A biaxial molecular magnet of spin 9/2 in a tilted field: bounds from sums of squares

A giant spin has the anisotropy D S_z² + E′(S_x² − S_y²), with D = −1 and E′ = −0.3, so that z is its easy axis and y its hard one. The Zeeman field is (10, 0, 1). On the 10 states of S = 9/2, with [S_x, S_y] = iS_z,
H = −0.3 S_x² + 0.3 S_y² − S_z² − 10 S_x − S_z.
Bound the lowest eigenvalue E.

Bounds are rounded outwards (lower ones down, upper ones up). Gaps and percentages come from the printed numbers, unless stated otherwise.

A coherent state along the unit vector n has ⟨S_x²⟩ = 18 n_x² + 2.25, so ⟨H⟩ = −5.4 n_x² + 5.4 n_y² − 18 n_z² − 45 n_x − 4.5 n_z − 2.25. At n = (√0.9516, 0, 0.22), E ≤ −53.147. At the unrounded minimum the curvatures of ⟨H⟩/S are 4.901 and 15.04, so harmonic fluctuations would lower its −53.1476 by (√15.04 − √4.901)²/4, to −53.8401 (uncertified). With m the projection on the unrounded best n, the states m = 7/2 and 5/2 lie 9.97 and 19.9 above m = 9/2, and |⟨9/2|H|5/2⟩| ≈ 3.80. Mixing m ≥ 5/2 gives E ≤ −53.8490 and m ≥ 1/2 gives E ≤ −53.8981.

Berezin–Lieb. H is an integral over coherent-state projectors, which resolve the identity, of a function found by S_x → 5.5 n_x and S_x² → 5.5·6 n_x² − 2.75. So E is at least that function's minimum on the sphere. The function is −9.9 n_x² + 9.9 n_y² − 33 n_z² − 55 n_x − 5.5 n_z + 2.75. Adding 39.6 (n² − 1) and completing squares, E ≥ 2.75 − 39.6 − 27.5²/29.7 − 2.75²/6.6 ≥ −63.459.

Real squares. Adding 1.35 times the Casimir S_x² + S_y² + S_z² = 24.75 gives H + 33.4125 = 1.05 S_x² + 1.65 S_y² + 0.35 S_z² − 10 S_x − S_z. Completing each square, E ≥ −33.4125 − 5²/1.05 − 0.5²/0.35 ≥ −57.937. Equality would need the sharp values S_x ≈ 4.76, S_y = 0 and S_z ≈ 1.43, against ΔS_y ΔS_z ≥ |⟨S_x⟩|/2 ≈ 2.38.

Complex squares are positive too, and bring in the commutators:
A = 1.07 S_x + 0.4 iS_y − 4.625, A†A = 1.1449 S_x² + 0.16 S_y² − 9.8975 S_x − 0.428 S_z + 21.390625,
B = 0.37 S_z − 0.75 iS_y − 0.3, B†B = 0.5625 S_y² + 0.1369 S_z² − 0.2775 S_x − 0.222 S_z + 0.09.
With 1.37 times the Casimir,
H + 33.9075 = 1.07 S_x² + 1.67 S_y² + 0.37 S_z² − 10 S_x − S_z = A†A/1.07 + B†B/0.37 + r S_y² − 4.625²/1.07 − 0.3²/0.37,
where r = 1.67 − 0.4²/1.07 − 0.75²/0.37 ≈ 0.00020 > 0. So E ≥ −33.9075 − 4.625²/1.07 − 0.3²/0.37 ≥ −54.142.

Diagonalization gives E ≤ −53.900568, which is about 0.753 below the best coherent state's −53.1476. Gaps are shares of that 0.753. The ground state's unrounded moments give ⟨A†A/1.07⟩ ≈ 0.17, ⟨B†B/0.37⟩ ≈ 0.075 and ⟨r S_y²⟩ ≈ 0.00026. The harmonic estimate is too high by 8.0%. The best sums of squares of polynomials of degree d in the spin give these bounds, beside the (uncertified) moments of their dual solutions. Each row has its own certificate, which isn't printed, so d = 1 can beat the rounded squares above.
d | operators | E ≥ | gap | ⟨S_x²⟩ | ⟨S_y²⟩ | ⟨S_z²⟩ | ⟨S_x⟩ | ⟨S_z⟩ | time
1 | 4 | −54.141430 | 32% | 18.70 | 1.07 | 4.99 | 4.31 | 0.80 | 20 ms
2 | 9 | −53.900573 | 0.00066% | 19.08 | 1.31 | 4.37 | 4.33 | 0.86 | 50 ms
exact | – | −53.900569 | – | 19.08 | 1.31 | 4.37 | 4.33 | 0.86 | –

For other spins, with the linear terms multiplied by S/4.5, the energy, that scale and each method's gap are below. The row S = 9/2 uses the figures above, and the others unrounded ones.
S | E ≤ | scale | Berezin–Lieb | real squares | d = 1 | d = 2
2 | −11.146 | 0.274 | 1684% | 637% | 82% | ≤0.01%
9/2 | −53.900 | 0.753 | 1269% | 536% | 32% | 0.00066%
9 | −211.220 | 1.62 | 1151% | 504% | 15% | ≤0.01%
18 | −835.801 | 3.36 | 1102% | 491% | 7.3% | ≤0.01%